Exactly solvable pieces for the mixed-spin (2, 1/2) Heisenberg model on a modulated triangular lattice, J = (3/4, 1/2, 1)

Spins 2 (A sites) and 1/2 (B sites) sit on an infinite triangular lattice with a periodic pattern of couplings. Its 2D cell has four sites (A1 to A3, B), and A2(1,−1) is A2 shifted by (1,−1) cells. Each cell's twelve bonds form three symmetry classes:
class 1, J₁ = 3/4: A1–A2, A1–A3, A2–A3 (making triangles)
class 2, J₂ = 1/2: A1–A2(1,−1), A1–A3(1,0), A2–A3(0,1) (making triangles)
class 3, J₃ = 1: A1–B, A1–B(0,−1), A2–B, A2–B(−1,0), A3–B(−1,0), A3–B(0,−1) (making a connected net)
H = Σ J Sᵢ·Sⱼ counts each bond once, with ħ = 1. Bound the ground-state energy per site, e.

Decimal bounds are rounded outwards (lower ones down, upper ones up). Gaps and percentages come from the printed numbers.

Let cₖ be the mean of ⟨S·S⟩ over class k. The classes have 3/4, 3/4 and 3/2 bonds per site, so e = (9/16)c₁ + (3/8)c₂ + (3/2)c₃. An operator inequality on a small piece, averaged over its symmetry copies, constrains c₁, c₂ and c₃ in any state. Minimizing e under such constraints gives a lower bound. A piece's sites are numbered as listed, and a sum of spins shares its letter with its quantum number.

Single bonds allow −6 ≤ c₁, c₂ ≤ 4 for spins 2 and 2 and −3/2 ≤ c₃ ≤ 1 for spins 1/2 and 2, so e ≥ −63/8, with the optimum c = (−6, −6, −3/2).

Stars.
(a) On the four-arm star {A1, B, B(0,−1), A2, A3}, K = S₂+S₃+S₄+S₅ and T = S₁+K give S₁·K = (1/2)T(T+1) − (1/2)K(K+1) − 3, with minimum −12 at (K, T) = (5, 3) (next −10 at (4, 2), then −8 at (3, 1) and (5, 4)). Its bonds 1–4, 1–5 (class 1) and 1–2, 1–3 (class 3) give 2c₁ + 2c₃ ≥ −12, which the last optimum's −15 violates.
(b) On the six-arm star {B, A1, A2, A1(0,1), A2(1,0), A3(1,0), A3(0,1)}, K = S₂+…+S₇ and T = S₁+K give S₁·K = (1/2)T(T+1) − (1/2)K(K+1) − 3/8, with minimum −13/2 at (K, T) = (12, 23/2) (next −6 at (11, 21/2), then −11/2 at (10, 19/2)). Its six bonds of class 3 give 6c₃ ≥ −13/2, which the last optimum's −9 violates.
(c) On the six-arm star {A1, B, B(0,−1), A2, A3, A3(1,0), A2(1,−1)}, K = S₂+…+S₇ and T = S₁+K give S₁·K = (1/2)T(T+1) − (1/2)K(K+1) − 3, with minimum −20 at (K, T) = (9, 7) (next −18 at (8, 6), then −16 at (7, 5)). Its bonds 1–4, 1–5 (class 1), 1–6, 1–7 (class 2) and 1–2, 1–3 (class 3) give 2c₁ + 2c₂ + 2c₃ ≥ −20, which the last optimum's −27 violates.
By (a), (b) and (c), e = (3/32)(2c₁ + 2c₃) + (5/32)(6c₃) + (3/16)(2c₁ + 2c₂ + 2c₃) ≥ −9/8 − 65/64 − 15/4 = −377/64, now at c = (−59/12, −4, −13/12).

Simplices.
(d) On the triangle {A1, A3(1,0), A2(1,−1)}, T = S₁+S₂+S₃ gives S₁·S₂ + S₁·S₃ + S₂·S₃ = (1/2)T(T+1) − 9, with minimum −9 at T = 0 (next −8 at 1, then −6 at 2). Its three bonds of class 2 give 3c₂ ≥ −9, which the last optimum's −12 violates.
(e) The triangle {A1, A2, A3} has the levels of (d). Its three bonds of class 1 give 3c₁ ≥ −9, which the last optimum's −59/4 violates.
By (b), (d) and (e), e = (1/4)(6c₃) + (1/8)(3c₂) + (3/16)(3c₁) ≥ −13/8 − 9/8 − 27/16 = −71/16, now at c = (−3, −3, −13/12).

Complete multipartite pieces.
(f) On the braced square {A1, A2, B, A3}, K = S₃+S₄ and T = S₁+S₂+K give S₁·S₂ + S₁·K + S₂·K = (1/2)T(T+1) − (1/2)K(K+1) − 6, with minimum −10 at (K, T) = (5/2, 1/2) (next −17/2 at (5/2, 3/2), then −15/2 at (3/2, 1/2)). Its bonds 1–2, 1–4, 2–4 (class 1) and 1–3, 2–3 (class 3) give 3c₁ + 2c₃ ≥ −10, which the last optimum's −67/6 violates.
(g) The braced square {A1, A3(1,0), B, A2(1,−1)} has the levels of (f). Its bonds 1–2, 1–4, 2–4 (class 2) and 1–3, 2–3 (class 3) give 3c₂ + 2c₃ ≥ −10, which the last optimum's −67/6 violates.
By (b), (f) and (g), e = (7/48)(6c₃) + (3/16)(3c₁ + 2c₃) + (1/8)(3c₂ + 2c₃) ≥ −91/96 − 15/8 − 5/4 = −391/96, now at c = (−47/18, −47/18, −13/12).

Pieces with weighted inner bonds.
(h) On the bow tie {A1, A2, A3, A3(1,0), A2(1,−1)}, K = S₂+S₃, L = S₄+S₅, M = K+L and T = S₁+M give 3S₁·M + 2S₄·S₅ + 2S₂·S₃ = (3/2)T(T+1) − (3/2)M(M+1) + L(L+1) + K(K+1) − 33, with minimum −42 at (K, L, M, T) = (2, 2, 4, 2), (2, 3, 5, 3) and (3, 3, 6, 4) (next −40), up to swapping like groups of sites. Its bonds 1–2, 1–3, 2–3 (class 1) and 1–4, 1–5, 4–5 (class 2), counted with their weights, give 8c₁ + 8c₂ ≥ −42, which the last optimum's −376/9 satisfies.
(i) On the three-triangle windmill {B, A1, A2, A1(0,1), A3(0,1), A2(1,0), A3(1,0)}, K = S₂+S₃, L = S₄+S₅, M = S₆+S₇, N = K+L+M and T = S₁+N give 6S₁·N + S₆·S₇ + S₄·S₅ + S₂·S₃ = 3T(T+1) − 3N(N+1) + (1/2)M(M+1) + (1/2)L(L+1) + (1/2)K(K+1) − 81/4, with minimum −30 at (K, L, M, N, T) = (2, 2, 2, 6, 11/2), (2, 2, 3, 7, 13/2), (2, 3, 3, 8, 15/2) and (3, 3, 3, 9, 17/2) (next −29), up to swapping like groups of sites. Its bonds 2–3, 4–5, 6–7 (class 1) and 1–2, 1–3, 1–4, 1–5, 1–6, 1–7 (class 3), counted with their weights, give 3c₁ + 36c₃ ≥ −30, which the last optimum's −281/6 violates.
By (f), (h) and (i), e = (3/136)(3c₁ + 2c₃) + (3/64)(8c₁ + 8c₂) + (11/272)(3c₁ + 36c₃) ≥ −15/68 − 63/32 − 165/136 = −1851/544, now at c = (−50/17, −157/68, −10/17).

Trial states give upper bounds.
Point the spins in a plane, with A1 at 0°, A2 at 120°, A3 at 240°, B at 240°, and turn them by 240° and 120° per cell along the two axes. Then c₁ = 4cos 120°, c₂ = 4cos 120° and c₃ = cos 120°, so e ≤ −21/8 = −2.625.
Put A3 and B down and A1 and A2 up in every cell. Then 2 of 3, 2 of 3 and 4 of 6 bonds are antiparallel, so c = (−4/3, −4/3, −1/3) and e ≤ −7/4 = −1.75.
On each antiparallel bond, with i up and j down, now apply exp(−2iθ SˣᵢSʸⱼ), and write s = sin θ, u = cos θ. These gates commute, and a partner of spin S shortens a site's mean spin by u^(2S). Summing 2S over a site's partners gives m = 10 (A1, A2) and 16 (A3, B). With g = uᵐ⁻¹, a gated bond's ⟨S·S⟩ is multiplied by gᵢgⱼ + s(gᵢ + gⱼ), and any other's by u^(2S) for each partner that its ends don't share:
  c₁ = (4/3)u¹⁰ − (8/3)u²⁴ − (8/3)su⁹ − (8/3)su¹⁵
  c₂ = (4/3)u¹⁰ − (8/3)u²⁴ − (8/3)su⁹ − (8/3)su¹⁵
  c₃ = (1/3)u¹⁶ − (2/3)u²⁴ − (2/3)su⁹ − (2/3)su¹⁵
At s = 0.1, c ≈ (−1.5979, −1.5979, −0.4089) and e ≤ −2.1113.

Each row keeps the pieces above it, except in the last column. Gaps run from the exact fractions above to the −21/8 of the coplanar state, relative to its magnitude.
pieces added | inequalities kept for these pieces (the strongest for each left side) | e ≥ | gap | e ≥ from these and single bonds
single bonds | 6 | −7.8750 | 200% | −7.8750
stars | 16 | −5.8907 | 124% | −5.8907
simplices | 4 | −4.4375 | 69% | −5.0625
complete multipartite pieces | 5 | −4.0730 | 55% | −4.4375
pieces with weighted inner bonds | 252 | −3.4026 | 30% | −3.4034
The last column also rests on:
  15c₁ + 8c₃ ≥ −49, from weights 7 (3–4) and 4 (1–3, 1–4, 2–3, 2–4) on the braced square {B, A3, A1, A2}
  for simplices, e = (3/2)c₃ + (1/8)(3c₂) + (3/16)(3c₁) ≥ −9/4 − 9/8 − 27/16 = −81/16
  for complete multipartite pieces, e = (7/8)c₃ + (3/16)(3c₁ + 2c₃) + (1/8)(3c₂ + 2c₃) ≥ −21/16 − 15/8 − 5/4 = −71/16
  for pieces with weighted inner bonds, e = (3/688)(15c₁ + 8c₃) + (3/64)(8c₁ + 8c₂) + (7/172)(3c₁ + 36c₃) ≥ −147/688 − 63/32 − 105/86 = −4683/1376
Of the inequalities kept in all rows together, 267 aren't printed above, as no bound in the table needs them.

So −3.4026 ≤ e ≤ −2.6250. The coplanar state, with c = (−2, −2, −1/2), leaves slack 3 in (f), 10 in (h) and 6 in (i). Multiplied by 3/136, 3/64 and 11/272, that is 9%, 60% and 31% of the gap of 423/544. With e ≤ −21/8, single bonds and the lettered inequalities force −3.000 ≤ c₁ ≤ −0.727; −3.000 ≤ c₂ ≤ −0.235; −0.773 ≤ c₃ ≤ −0.062.

Varying J₂ alone also uses:
  3c₂ + 36c₃ ≥ −30, from weights 6 (1–2, 1–3, 1–4, 1–5, 1–6, 1–7) and 1 (2–3, 4–5, 6–7) on the three-triangle windmill {B, A1, A3(1,0), A2, A3(0,1), A1(0,1), A2(1,0)}
The bound is then a broken line:
J₂ | optimal c | e ≥
0 to 7/12 | (−50/17, −157/68, −10/17) | −345/136 − (471/272)J₂
7/12 to 11/12 | (−21/8, −21/8, −59/96) | −307/128 − (63/32)J₂
11/12 to 2 | (−157/68, −50/17, −10/17) | −2373/1088 − (75/34)J₂